15 strictly correlated electrons in a harmonic dot

In the continuous plane, 15 electrons have the angle-averaged density ρ of oscillator orbitals of unit length. By radial nodes and angular momentum, the occupations are 1 in (0, 0), 2 in (0, 1), 2 in (0, 2), 1 in (1, 0), 2 in (0, 3), 2 in (1, 1), 2 in (0, 4), 2 in (1, 2) and 1 in (2, 0). Pairs at distance d repel with w = 1/d. V is the least mean repulsion of any plan, a joint distribution of the 15 positions with density ρ.

Bounds on V are rounded outwards (lower ones down, upper ones up), and percentages come from the printed numbers unless stated otherwise.

A first bound uses only ∫r²ρ = 1·1 + 2·2 + 2·3 + 1·3 + 2·4 + 2·4 + 2·5 + 2·5 + 1·5 = 55. As Σ_{i<j} d² = 15Σ|r_i|² − |Σr_i|², the mean d² of the 105 pairs is at most (1/7)·55 ≈ 7.86, and since w is falling and convex in d², V is at least 105 times w at that d²: V ≥ 37.4.

Upper bounds. The mean number N(r) within r is 1, 2, … at r = 0.610, 0.873, 1.07, 1.25, 1.41, 1.57, 1.72, 1.87, 2.01, 2.14, 2.28, 2.43, 2.61, 2.85. Cut ρ into 1500 thin annuli of equal weight, deal them into 100 equally likely configurations, optimize each one's angles and rotate it at random. Placing electrons at N(r) = t, 1 + t, 2 + t, … for 0 < t < 1 gives V ≤ 49.040, the zigzag t, 2 − t, 2 + t, 4 − t, 4 + t, … gives 48.958, and annealing the deal gives 48.910 (8 s).

Lower bounds. Suppose w ≥ g = u(r) + u(r′) + Σ_{l≤L} K_l(r, r′) cos lθ at all radii and mutual angles θ, where each kernel K_l is positive semidefinite. Summed over all pairs and self-pairs, its term is a sum of squared multipole moments, which average at least those of ρ (zero for l > 0). So V ≥ 14∫ρu + ½∬ρρK₀ − ½Σ∫ρK_l(r, r). A semidefinite program finds g in 20 radial splines, and interval arithmetic checks it everywhere, lowering it slightly where needed. Gaps to the best plan are relative to its repulsion:
L | unknowns | V ≥ | gap | time | g at r = r′ = 1.8
0 | 210 | 32.940 | 33% | 7 s | 0.278
1 | 420 | 42.432 | 13% | 10 s | 0.392 + 0.171 cos θ
2 | 630 | 46.122 | 5.7% | 8 s | 0.459 + 0.269 cos θ + 0.088 cos 2θ
3 | 840 | 47.731 | 2.4% | 7 s | 0.504 + 0.336 cos θ + 0.141 cos 2θ + 0.049 cos 3θ
4 | 1050 | 48.441 | 0.96% | 11 s | 0.537 + 0.389 cos θ + 0.185 cos 2θ + 0.083 cos 3θ + 0.029 cos 4θ
6 | 1470 | 48.843 | 0.14% | 19 s | 0.572 + 0.447 cos θ + 0.233 cos 2θ + 0.122 cos 3θ + 0.060 cos 4θ + 0.025 cos 5θ + 0.007 cos 6θ
8 | 1890 | 48.867 | 0.088% | 20 s | 0.579 + 0.458 cos θ + 0.241 cos 2θ + 0.129 cos 3θ + 0.066 cos 4θ + 0.030 cos 5θ + 0.011 cos 6θ + 0.003 cos 7θ
12 | 2730 | 48.869 | 0.084% | 48 s | 0.579 + 0.458 cos θ + 0.241 cos 2θ + 0.130 cos 3θ + 0.066 cos 4θ + 0.031 cos 5θ + 0.011 cos 6θ + 0.003 cos 7θ
Terms of g under 0.0005 in size are left out.

So 48.869 ≤ V ≤ 48.910. What follows is uncertified. In the best plan, multipole fluctuations account for 4% of the unrounded gap (l = 1), 6% (l = 2), 8% (l = 3) and 3% (l = 4). The rest is any other l, w − g on the plan's pairs, and discretization.

The bound's derivative approximates the Kantorovich potential v = δV/δρ; a trap −v would balance the repulsion. The last three columns are averages over the best plan, for an electron at r and for the count within r:
r | N(r) | ρ | v − v(3.3) | r² × outward force | distance to nearest neighbour | count's variance
0.26 | 0.20 | 0.90 | 4.85 | 0.03 | 1.1 | 0.2
0.47 | 0.61 | 0.83 | 4.75 | 0.15 | 1.1 | 0.2
0.9 | 2.12 | 0.82 | 4.34 | 1.00 | 1.2 | 0.7
1.2 | 3.73 | 0.78 | 3.92 | 2.28 | 1.1 | 0.5
1.4 | 4.94 | 0.71 | 3.59 | 3.51 | 1.2 | 0.3
1.7 | 6.87 | 0.62 | 3.01 | 6.05 | 1.2 | 0.2
1.9 | 8.24 | 0.59 | 2.58 | 7.94 | 1.2 | 0.2
2.1 | 9.69 | 0.55 | 2.14 | 9.52 | 1.2 | 1.2
2.3 | 11.13 | 0.48 | 1.72 | 11.09 | 1.3 | 0.7
2.6 | 12.96 | 0.31 | 1.12 | 12.62 | 1.4 | 0.8
3 | 14.39 | 0.11 | 0.430 | 13.91 | 1.6 | 0.2
3.3 | 14.81 | 0.039 | 0 | 14.27 | 1.8 | 0.2

How closely the rounded series for g follow w at r = r′ = 1.8 (rounded and not yet lowered, they can slightly exceed it):
θ | w | L = 1 | L = 2 | L = 4 | L = 12
15° | 2.128 | 0.557 | 0.795 | 1.146 | 1.362
30° | 1.073 | 0.540 | 0.736 | 0.952 | 1.023
45° | 0.726 | 0.513 | 0.649 | 0.724 | 0.725
60° | 0.556 | 0.478 | 0.550 | 0.542 | 0.553
75° | 0.456 | 0.436 | 0.452 | 0.433 | 0.457
90° | 0.393 | 0.392 | 0.371 | 0.381 | 0.393
105° | 0.350 | 0.348 | 0.313 | 0.349 | 0.350
120° | 0.321 | 0.307 | 0.281 | 0.319 | 0.321
150° | 0.288 | 0.244 | 0.270 | 0.278 | 0.288
180° | 0.278 | 0.221 | 0.278 | 0.279 | 0.275

Each program's dual is a relaxed pair distribution. In any plan 15 + 2⟨Σ_{i<j} cos lθ⟩ is a mean square, but these distributions need to keep it nonnegative only for l ≤ L:
l | L = 1 | L = 2 | L = 4 | L = 12 | plan
1 | 0.3 | 0.1 | 0.3 | 0.3 | 0.4
2 | −189 | 1.3 | 0.6 | 1.1 | 0.7
3 | 56 | −178 | 0.9 | 0.6 | 0.8
4 | 205 | 66 | 7 | 2.7 | 1.5
5 | −49 | 35 | −126 | 12 | 11
6 | −154 | 178 | 84 | 6 | 10